Exactly solvable pieces for the spin-3/2 Heisenberg model on the Cairo pentagonal lattice, J = (1, 1/2)

Spins 3/2 sit on the infinite Cairo pentagonal lattice (the dual of the tiling 3².4.3.4). Its 2D cell has six sites (A1, A2, B1 to B4), and B2(0,−1) is B2 shifted by (0,−1) cells. Each cell's ten bonds form two symmetry classes:
class 1, J₁ = 1: A1–B1, A1–B2(0,−1), A1–B3, A1–B4, A2–B1(1,0), A2–B2, A2–B3, A2–B4(1,1) (making a connected net)
class 2, J₂ = 1/2: B1–B2, B3–B4(1,0) (making dimers)
H = Σ J Sᵢ·Sⱼ counts each bond once, with ħ = 1. Bound the ground-state energy per site, e.

Decimal bounds are rounded outwards (lower ones down, upper ones up). Gaps and percentages come from the printed numbers.

Let cₖ be the mean of ⟨S·S⟩ over class k. The classes have 4/3 and 1/3 bonds per site, so e = (4/3)c₁ + (1/6)c₂. An operator inequality on a small piece, averaged over its symmetry copies, constrains c₁ and c₂ in any state. Minimizing e under such constraints gives a lower bound. A piece's sites are numbered as listed, and a sum of spins shares its letter with its quantum number.

Single bonds allow −15/4 ≤ c₁, c₂ ≤ 9/4, so e ≥ −45/8, with the optimum c = (−15/4, −15/4).

Stars.
(a) On the three-arm star {B1, A1, B2, A2(−1,0)}, K = S₂+S₃+S₄ and T = S₁+K give S₁·K = (1/2)T(T+1) − (1/2)K(K+1) − 15/8, with minimum −33/4 at (K, T) = (9/2, 3) (next −27/4 at (7/2, 2), then −21/4 at (5/2, 1)). Its bonds 1–2, 1–4 (class 1) and 1–3 (class 2) give 2c₁ + c₂ ≥ −33/4, which the last optimum's −45/4 violates.
(b) On the four-arm star {A1, B1, B3, B4, B2(0,−1)}, K = S₂+S₃+S₄+S₅ and T = S₁+K give S₁·K = (1/2)T(T+1) − (1/2)K(K+1) − 15/8, with minimum −21/2 at (K, T) = (6, 9/2) (next −9 at (5, 7/2), then −15/2 at (4, 5/2)). Its four bonds of class 1 give 4c₁ ≥ −21/2, which the last optimum's −15 violates.
By (a) and (b), e = (1/6)(2c₁ + c₂) + (1/4)(4c₁) ≥ −11/8 − 21/8 = −4, now at c = (−21/8, −3).

Trial states give upper bounds.
Put B1, B2, B3 and B4 down and A1 and A2 up in every cell. Then 8 of 8 and 0 of 2 bonds are antiparallel, so c = (−9/4, 9/4) and e ≤ −21/8 = −2.625.
On each antiparallel bond, with i up and j down, now apply exp(−2iθ SˣᵢSʸⱼ), and write s = sin θ, u = cos θ. These gates commute, and a partner of spin S shortens a site's mean spin by u^(2S). Summing 2S over a site's partners gives m = 12 (A1, A2) and 6 (B1, B2, B3, B4). With g = uᵐ⁻¹, a gated bond's ⟨S·S⟩ is multiplied by gᵢgⱼ + s(gᵢ + gⱼ), and any other's by u^(2S) for each partner that its ends don't share:
  c₁ = −(9/4)u¹⁶ − (9/4)su⁵ − (9/4)su¹¹
  c₂ = (9/4)u¹²
At s = 0.13, c ≈ (−2.5098, 2.0313) and e ≤ −3.0078.

Each row keeps the pieces above it, except in the last column. Gaps run from the exact fractions above to the −3.0078 of the gated state, relative to its magnitude.
pieces added | inequalities kept for these pieces (the strongest for each left side) | e ≥ | gap | e ≥ from these and single bonds
single bonds | 4 | −5.6250 | 87% | −5.6250
stars | 3 | −4.0000 | 33% | −4.0000
Of the inequalities kept in all rows together, one isn't printed above, as no bound in the table needs it.

So −4.0000 ≤ e ≤ −3.0078. The gated state leaves slack 5.2617 in (a) and 0.4608 in (b). Multiplied by 1/6 and 1/4, that is 88% and 12% of the gap of 0.9922. With e ≤ −3.0078, the inequalities above force −2.625 ≤ c₁ ≤ −1.787.